From density inequalities to an energy bound: S¹³⁺

S¹³⁺ (lithium-like sulfur) has 3 electrons and a fixed nucleus, with H = Σᵢ(−½∇ᵢ² − 16/rᵢ) + W (continuum, nonrelativistic, atomic units), where W sums 1/rᵢⱼ over 3 pairs. A state with density ρ has kinetic energy T ≥ K∫ρ^(5/3) with K = 2.235 (Lieb–Thirring, with Frank, Hundertmark, Jex and Nam's constant), and ⟨W⟩ ≥ D(ρ) − C∫ρ^(4/3) with C = 1.68 (Lieb–Oxford), where D is the Hartree energy. Use them to bound S¹³⁺'s lowest energy E.

Bounds are rounded outwards (lower ones down, upper ones up). Gaps and percentages come from the printed numbers.

The Hartree–Fock determinant 1s² 2s ²S gives E ≤ −271.9. It has T = 272.0 against K∫ρ^(5/3) = 189.3, and a repulsion 11.2 below its Hartree energy against the allowance C∫ρ^(4/3) = 21.7 (ρ spherically averaged). So Lieb–Thirring gives away 82.7, or 30% of T, and Lieb–Oxford 10.5.

Without W, Lieb–Thirring gives E ≥ −1.471 × 16² × 3^(1/3) ≥ −544, where the exact shells give −16²(2/2 + 1/8) ≥ −288.0. To keep W, use D(ρ) ≥ ∫Vρ − D(σ), which drops D(ρ − σ) ≥ 0. Here σ is a sum of Gaussians of charges q and radii a, with the potential V = Σq erf(r/a)/r. Then E ≥ 3μ − D(σ) + ∫min[Kρ^(5/3) − Cρ^(4/3) − (16/r − V + μ)ρ], minimized over ρ at each point. With (q, a) = (0.05, 0.0044), (0.26, 0.02), (0.52, 0.049), (2.15, 0.11) and μ = −49, E ≥ −535. That is still 247 below the bare shells.

Instead, apply Lieb–Thirring only to a share ε of T, just to tame the concave term, and keep the rest exact. As f(ρ) = εKρ^(5/3) − Cρ^(4/3) ≥ −C²ρ/(4εK), that costs about εT + 3C²/(4εK) = 272.0ε + 0.947/ε, which suggests ε ≈ 0.059. The full bound is best at ε = 0.057, which leaves 3 electrons in h = −0.4715∇² − 16/r + V − C²/(0.228K), a shift of about 5.54. Then (q, a) = (1.56, 0.061), (1.4, 0.27) gives D(σ) ≤ 27.72 (the unrounded sum of self-energies near 15.9, 2.90 and a cross term near 8.90) and, per electron, the lower bounds 1s² −117.66, 2s −30.38, so E ≥ −265.70 − 27.72 ≥ −293.5.

A better line under f is a tangent to its convex envelope g, taken at the local value of σ: f(ρ) ≥ g(σ) + g′(σ)(ρ − σ). For ε = 0.07, g = f above ρ = (C/(2εK))³ = 155, where the determinant has about 1.1 electrons. Now h = −0.465∇² − 16/r + V + g′(σ), with (q, a) = (0.24, 0.031), (1.51, 0.075), (1.23, 0.3). The tables give its terms at a few radii (adding V's parts as rounded), and then its filled levels beside the unscreened ones.

r | σ | V | g′(σ)
0.05 | 527 | 4.7 + 19.8 + 4.6 = 29.1 | −1.08
0.1 | 116 | 2.4 + 14.2 + 4.5 = 21.1 | −4.51
0.2 | 5.77 | 1.2 + 7.5 + 4.0 = 12.7 | −4.51
0.5 | 0.509 | 0.48 + 3.02 + 2.41 = 5.91 | −4.51
1 | under 0.001 | 0.24 + 1.51 + 1.23 = 2.98 | −4.51

subshell | electrons | −16²/(1.86n²) | determinant's orbital energy | level ≥
1s | 2 | −138 | −115 | −115.99
2s | 1 | −34.4 | −25.9 | −29.50

With D(σ) ≤ 27.81 (the unrounded sum of self-energies near 0.741, 12.1, 2.01 and cross terms near 5.04, 1.10, 6.78) and ∫[σg′(σ) − g(σ)] ≤ 2.92, E ≥ −261.48 − 27.81 − 2.92 ≥ −292.3. Other shares, with σ refitted, give:

ε | constant shift: E ≥ | tangent: E ≥ | gain
0.02 | −313.7 | −313.7 | none
0.04 | −295.6 | −295.5 | 0.1
0.1 | −299.5 | −293.3 | 6.2
0.3 | −376.1 | −312.6 | 63.5

Evaluating each step in the determinant splits the gap (uncertified):

step | constant, ε = 0.057 | tangent, ε = 0.07
Lieb–Oxford | 10.50 | 10.50
Lieb–Thirring on εT | 4.71 | 5.79
replacing f by a line | 5.73 | 3.55
D(ρ − σ) | 0.08 | 0.02
the rest (orbital relaxation, mesh and rounding) | 0.58 | 0.54

The pointwise, constant and tangent bounds miss the determinant by 97%, 7.9% and 7.5% of its energy. In the last, Lieb–Oxford causes 51% of the gap. With only 3 electrons, −292.3 is 4.3 below the bound with no repulsion at all. Onsager's smearing, which needs no share of T, gives the best bound, E ≥ −278.9. The pointwise, constant and tangent bounds took 0.4, 0.4 and 1 seconds, but the constant one started from the σ of Onsager's bound, which took 0.7.